Is HAuF⁻ linear or bent?

Let ρ be the departure of the H–Au–F angle of HAuF⁻ from 180°, in radians, and model the bend as motion in a whole plane with radius ρ. In cm⁻¹,

H = −6.96∇² + V, V = 13438ρ² − 4589ρ⁴ + 927ρ⁶.

V was fitted to CCSD(T)/def2-TZVPPD energies along a relaxed scan to ρ = 0.8 (rms error 0.5 cm⁻¹), and K = 6.96 comes from the mass-weighted length of that path's inner part; the rounded numbers define H. Its levels E(n, ℓ) have n radial nodes and angular momentum ℓ. Bound γ = 1 − 4[E(0,1) − E(0,0)]/[E(1,0) − E(0,0)], which is −1 for a harmonic linear molecule and +1 for a rigidly bent one. All claims are about this model, not about experiment.

Bounds, including derived ones, are rounded outwards (lower ones down, upper ones up). Slacks come from the printed numbers.

V is lowest at 180°, with harmonic quantum 2√(6.96·13438) = 611.6. Put t = ρ². The uncertainty relation in sector ℓ is ⟨−∇²⟩⟨t⟩ ≥ (ℓ + 1)², so a line under V(t) gives a bound. V exceeds its tangent at t = b by (−4589 + 1854b + 927t)(t − b)², which is nonnegative only for b ≥ 2.47. For ℓ = 0, b = 2.4752 gives −0.13 + 2√(6.96·7758.7308), so E(0,0) ≥ 464. For ℓ = 1, b = 2.4752 gives −0.13 + 4√(6.96·7758.7308), so E(0,1) ≥ 929. For ℓ = 2, b = 2.4752 gives −0.13 + 6√(6.96·7758.7308), so E(0,2) ≥ 1394.

From above, the radial function ρ^p exp(−kt) has ⟨tʲ⟩ = (p + 1)…(p + j)/(2k)ʲ and kinetic energy 2Kk(1 + ℓ²/p), or 2Kk at ℓ = 0. For ℓ = 0, p = 0 and k = 21.6 give kinetic energy 300.67200 and ⟨V⟩ = 311.06481 − 4.91791 + 0.06899, so E(0,0) ≤ 606.8879. For ℓ = 1, p = 1 and k = 21.5 give kinetic energy 598.5600 and ⟨V⟩ = 625.0233 − 14.8913 + 0.2798, so E(0,1) ≤ 1208.972. For ℓ = 2, p = 2 and k = 21.3 give kinetic energy 889.4880 and ⟨V⟩ = 946.3380 − 30.3445 + 0.7195, so E(0,2) ≤ 1806.201.

Barta's bound, the least local energy Hψ/ψ of a nodeless radial function, can follow the shape of V. The function exp(−6.2t)(1 + 0.26t)^(−60) has local energy

(606.912 + 297.075t + 453.744t² − 623.215t³ + 171.824t⁴ + 62.6652t⁵)/(1 + 0.26t)²,

which dips to 606.699 at t = 0.024 and 608.125 at t = 1.1. The table gives its minimum, checked by Sturm's theorem, and each bound's slack, which is its distance to the opposite bound in the last row of the final table, relative to the zero-point energy 606.9.

ℓ | Barta's function | bound | slack | slack of the tangent | slack from above
0 | exp(−6.2t)(1 + 0.26t)^(−60) | 606.69 | 0.031% | 24% | 0.0016%
1 | ρ exp(−6.115t)(1 + 0.26t)^(−60) | 1208.58 | 0.059% | 46% | 0.0052%
2 | ρ² exp(−6.16t)(1 + 0.267t)^(−58) | 1805.56 | 0.096% | 68% | 0.0097%

E(1,0) has a node, so Barta's bound does not reach it. Write V = −287.5 + 7874.25ρ² + (46 + 927ρ²)(ρ² − 2.5)², and replace the square of R = ρ² − 2.5 by RPR ≤ R², where P projects on N states of the oscillator in front (and likewise for ρR, with ρ times those states), as Bazley and Fox do. That lowers every level and leaves a finite matrix. With Ritz values from above, in N + 2 states:

N | E(0,0) | E(0,1) | E(0,2) | E(1,0) | γ | time
1 | [589, 607] | [1163, 1210] | [1720, 1807] | [1309, 1806] | [−2.6, −0.8] | 10 ms
2 | [606.51, 606.88] | [1207.7, 1209.0] | [1803.4, 1806.2] | [1732, 1802] | [−1.15, −1.01] | 10 ms
3 | [606.8683, 606.8781] | [1208.901, 1208.941] | [1806.043, 1806.143] | [1798.3, 1801.4] | [−1.0214, −1.0159] | 10 ms
4 | [606.87775, 606.87806] | [1208.9393, 1208.9408] | [1806.1385, 1806.1425] | [1801.21, 1801.35] | [−1.01641, −1.01615] | 10 ms
5 | [606.87804, 606.87806] | [1208.9406, 1208.9408] | [1806.1423, 1806.1425] | [1801.3351, 1801.3405] | [−1.01619, −1.01617] | 10 ms
6 | [606.87805, 606.87806] | [1208.9407, 1208.9408] | [1806.1424, 1806.1425] | [1801.3402, 1801.3405] | [−1.01619, −1.01617] | 10 ms

So in this model HAuF⁻ is close to the linear limit. E(1,0) − E(0,2), which is zero for an oscillator, lies in [−4.8023, −4.8019].

Gaps and ratios use the printed bounds unless stated. Intermediate decimals and uncertified values are each rounded from full precision. The verdict uses the row N = 6.